Weighted clusters for the spin-1/2 Heisenberg model in a field on the Kekulé honeycomb lattice, J = (1, 0.8), h = 1.5

Spins 1/2 sit on the infinite Kekulé honeycomb lattice. Its 2D cell has six sites (A1 to A6), and A6(0,−1) is A6 shifted by (0,−1) cells. Each cell's nine bonds form two symmetry classes:
class 1, J₁ = 1: A1–A2, A1–A4, A2–A3, A3–A6, A4–A5, A5–A6 (making hexagons)
class 2, J₂ = 0.8: A1–A6(0,−1), A2–A5(1,−1), A3–A4(1,0) (making dimers)
H = Σ J Sᵢ·Sⱼ − h Σ Sᶻᵢ counts each bond once, with h = 1.5 and ħ = 1. Bound the ground-state energy per site, e.

Bounds are rounded outwards (lower ones down, upper ones up), and a tiny safety margin can shift even round values. Gaps and percentages come from the printed numbers.

Let c₁, c₂ be the means of ⟨S·S⟩ over each class and m that of ⟨Sᶻ⟩ over the sites. Then e = c₁ + 0.4 c₂ − 1.5 m. Let each bond take the field (15/28)|J| from each end. One bond splits by its total Sᶻ, with levels −0.75, 0.25, −2/7, 11/14 in class 1; −0.6, 0.2, −8/35, 22/35 in class 2. Term by term, e ≥ −0.75 − (1/2) × 0.6 = −1.0500.

Any state bounds e from above. These repeat a unit along the given cell vectors, perhaps with commuting or disjoint gates on top, so that interval arithmetic can evaluate them on the infinite lattice.
optimized unit | repeated by | e ≤
six unentangled spins | (1,0) (0,1) | −0.5508
six spins with 9 commuting gates exp(−iθSᶻSᶻ), one a bond, in local axes | (1,0) (0,1) | −0.6215
one 12-site cluster | (1,0) (1,−2) | −0.6216
two 12-site clusters joined by six 4-site gates | (2,0) (0,2) | −0.6394

For Anderson's cluster bound, spread one cell's total couplings, 6 for c₁, 2.4 for c₂ and −9 for m, over the matching terms in a cluster, to make an operator W. Averaged over its symmetry copies, ⟨W⟩ = 6e in the ground state, so e ≥ λ/6 for its lowest eigenvalue λ. The weights can be tuned, and other terms added with weights that cancel over equivalent places, since neither changes that average. These are six of 44 clusters tried with tuned weights, each the best trade-off of bound and simplicity in its size range, except III, picked as a weaker contrast:
I, a class-2 bond with three of its four neighbours: A1, A6(0,−1), A4, A2, A5(0,−1)
II, a class-1 bond with its four neighbours: A1, A2, A3, A4, A6(0,−1), A5(1,−1)
III, a hexagon: A1, A4, A3(−1,0), A2(−1,0), A5(0,−1), A6(0,−1)
IV, A1 with its three neighbours and five further sites: A1, A6(0,−1), A2, A4, A3, A5, A6, A3(−1,0), A5(1,−1)
V, a class-1 hexagon with its six neighbours: A1, A2, A3, A6, A5, A4, A1(0,1), A3(−1,0), A4(1,0), A6(0,−1), A2(−1,1), A5(1,−1)
VI, A1 with its three neighbours and ten further sites: A1, A6(0,−1), A2, A4, A3, A5, A6, A3(−1,0), A5(1,−1), A3(0,−1), A5(0,−1), A1(0,1), A4(1,0), A2(−1,1)

The table has certified lower bounds on e, with the number of free weights in brackets. The gap is from a row's best bound to the best trial state's energy, relative to that energy's magnitude, 0.6394.
cluster | sites | bonds by class | equal weights | tuned weights | added pair terms | added three-site terms | gap | seconds
I | 5 | 3+1 | −0.8486 | −0.7181 (6) | −0.7088 (14) | −0.7088 (32) | 11% | 0.2
II | 6 | 3+2 | −0.8374 | −0.7002 (3) | −0.6826 (7) | −0.6826 (13) | 6.8% | 0.2
III | 6 | 3+3 | −0.7692 | none free | none free | none free | 20% | <0.1
IV | 9 | 6+3 | −0.7670 | −0.6799 (8) | −0.6743 (32) | −0.6736 (139) | 5.3% | 3
V | 12 | 6+6 | −0.8606 | −0.6666 (1) | none free | none free | 4.3% | 1
VI | 14 | 8+6 | −0.8258 | −0.6636 (14) | −0.6556 (82) | not run | 2.5% | 47
On VI, tuned weights close 87% of the gap from −0.8258 and added pair terms 4.3%. The 5 sites of I beat the 6 of III by 0.0604.

Number the sites of V from 1 to 12. Each row's terms share its weight evenly.
for | terms | equal weight | mean in a ground state of that W | tuned weight
c₁ | 1–2, 1–6, 2–3, 3–4, 4–5, 5–6 | 6 | −0.451 | 6
c₂ | 1–10, 2–12, 3–9, 4–7, 5–11, 6–8 | 2.4 | −0.086 | 2.4
m | 1, 2, 3, 4, 5, 6 | −4.5 | 0.018 | −7.9
m | 7, 8, 9, 10, 11, 12 | −4.5 | 0.482 | −1.1
Equal weights let m be 0.018 on site 1 but 0.482 on the equivalent site 7. Tuning gives these two terms the weights −1.3 and −0.18, and both means become 0.173 in a mixture of the tuned W's lowest states. For total Sᶻ = 0, 1, 2, 3, 4, W's lowest levels are −3.8361, −3.9457, −3.9993, −3.9963, −3.9064, and no other sector goes below the least of them. With these rounded weights, interval Cholesky factorization proves W ≥ −3.9993, so e ≥ −0.6666.

The best lower bound is the table's entry for VI with added pair terms, whose certificate isn't printed. So −0.6556 ≤ e ≤ −0.6394, which is 0.0886 to 0.1048 below the unentangled state's −0.5508. Diagonalizing 12 sites with periods (1,0) (1,−2) gives an uncertified −0.6580, which the lower bound rules out for the infinite lattice.
uncertified mean | optimum of cluster VI | best trial state | difference × coefficient in e
c₁ | −0.2808 | −0.2710 | 0.0098
c₂ | −0.2425 | −0.2135 | 0.0116
m | 0.1852 | 0.1888 | −0.0054
The last column adds up to 0.0160, which differs from cluster VI's gap of 0.0162 owing to rounding.

Retuning cluster V, without added terms, at other values of h gives these bounds, beside its uncertified means:
h | e ≥ | c₁ | c₂ | m
0 | −0.5463 | −0.40 | −0.36 | 0.00
0.5 | −0.5544 | −0.39 | −0.35 | 0.05
1 | −0.5933 | −0.36 | −0.33 | 0.11
2 | −0.7757 | −0.20 | −0.19 | 0.25
2.5 | −0.9283 | −0.05 | −0.05 | 0.34
3.5 | −1.4001 | 0.25 | 0.25 | 0.50
Used as a trial state at another h, the original ground state has energy e + (−m)(h − 1.5), which can't be below that row's bound. Since e ≤ −0.6394, h = 2 gives m ≤ (−0.7757 + 0.6394)/(−0.5) ≤ 0.273 and h = 1 gives m ≥ (−0.5933 + 0.6394)/0.5 ≥ 0.092.